A sum of squares for the transverse-field Ising model on an open chain of four sites

Each site has a spin ½ with Pauli matrices X, Y, Z, and a string is a product of these. Enclose the lowest eigenvalue E₀ of
  H = −Z₁Z₂ − Z₂Z₃ + Z₃Z₄ − 2X₁ − 2X₂ − 2X₃ − X₄

Bounds are rounded outwards (lower ones down, upper ones up). Unless stated otherwise, percentages come from the rounded numbers as printed.

Giving each term its own lowest eigenvalue, E₀ ≥ −10. The aim is to write the energy as a constant plus squares A†A, whose means cannot be negative. In A†A, two strings with real coefficients leave a cross term only if they commute, and a relative factor i reverses that. Take
  A₁ = 3 − Z₂Z₃ + Z₃Z₄ − 3X₃
    A₁² = 20 − 6Z₂Z₃ + 6Z₃Z₄ − 18X₃ − 2Z₂Z₄
  A₂ = 5 − 6X₄ + 2iZ₃Y₄
    A₂†A₂ = 65 − 60X₄ + 24Z₃Z₄
  A₃ = 9 − 9X₂ − 2iY₁Z₂ − 2iY₂Z₃ + Z₂Z₄
    A₃†A₃ = 171 − 162X₂ + 18Z₂Z₄ + 36Y₁Y₂ − 36Z₂Z₃ − 4X₂Z₃Z₄
  A₄ = 5Z₁ − 2Z₂ − 4iY₁ + iY₂
    A₄†A₄ = 46 − 20Z₁Z₂ − 40X₁ − 4X₂ − 8Y₁Y₂
Let W = 18A₁² + 3A₂†A₂ + 2A₃†A₃ + 9A₄†A₄, and compare it with the energy term by term:
operator | coefficient in W | in 180H
Z₁Z₂ | 9·(−20) = −180 | −180
Z₂Z₃ | 18·(−6) + 2·(−36) = −180 | −180
Z₃Z₄ | 18·6 + 3·24 = 180 | 180
X₁ | 9·(−40) = −360 | −360
X₂ | 2·(−162) + 9·(−4) = −360 | −360
X₃ | 18·(−18) = −324 | −360
X₄ | 3·(−60) = −180 | −180
Z₂Z₄ | 18·(−2) + 2·18 = 0 | 0
Y₁Y₂ | 2·36 + 9·(−8) = 0 | 0
X₂Z₃Z₄ | 2·(−4) = −8 | 0
1 | 18·20 + 3·65 + 2·171 + 9·46 = 1311 | 0
So 180H = W − 1311 − 36X₃ + 8X₂Z₃Z₄. As ⟨W⟩ ≥ 0 and no string's mean exceeds 1 in size, E₀ ≥ (−1311 − 36 − 8)/180 = −271/36 ≥ −7.5278.

For an upper bound, start from the state with X₁ = X₂ = X₃ = X₄ = 1. With c = cos θ and s = sin θ, U = exp(iθG/2) has U†PU = cP + i·sPG if P anticommutes with G. Apply U in turn for
  G = Z₃Y₄, c₁ = 24/25, s₁ = −7/25
  G = Y₂Z₃, c₂ = 24/25, s₂ = 7/25
  G = Y₁Z₂, c₃ = 24/25, s₃ = 7/25
Only products of the fixed strings have nonzero means in the starting state, so ⟨Z₁Z₂⟩ = s₃ = 7/25, ⟨Z₂Z₃⟩ = s₂ = 7/25, ⟨Z₃Z₄⟩ = s₁ = −7/25, ⟨X₁⟩ = c₃ = 24/25, ⟨X₂⟩ = c₂c₃ = 576/625, ⟨X₃⟩ = c₁c₂ = 576/625, ⟨X₄⟩ = c₁ = 24/25. This gives ⟨H⟩ = −7/25 − 7/25 − 7/25 − 2·(24/25) − 2·(576/625) − 2·(576/625) − 24/25 = −7.4064.

Hence −7.5278 ≤ E₀ ≤ −7.4064, a gap of 1.6% of the trial energy's depth below the spectrum's mean (at 0). Numerically (uncertified) E₀ ≈ −7.4200, so the lower bound has 89% of the slack. Of the unrounded lower bound's slack in the ground state, in shares rounded to add up, the squares in turn hold 23%, 8%, 5%, 19%, and the leftover terms 45%.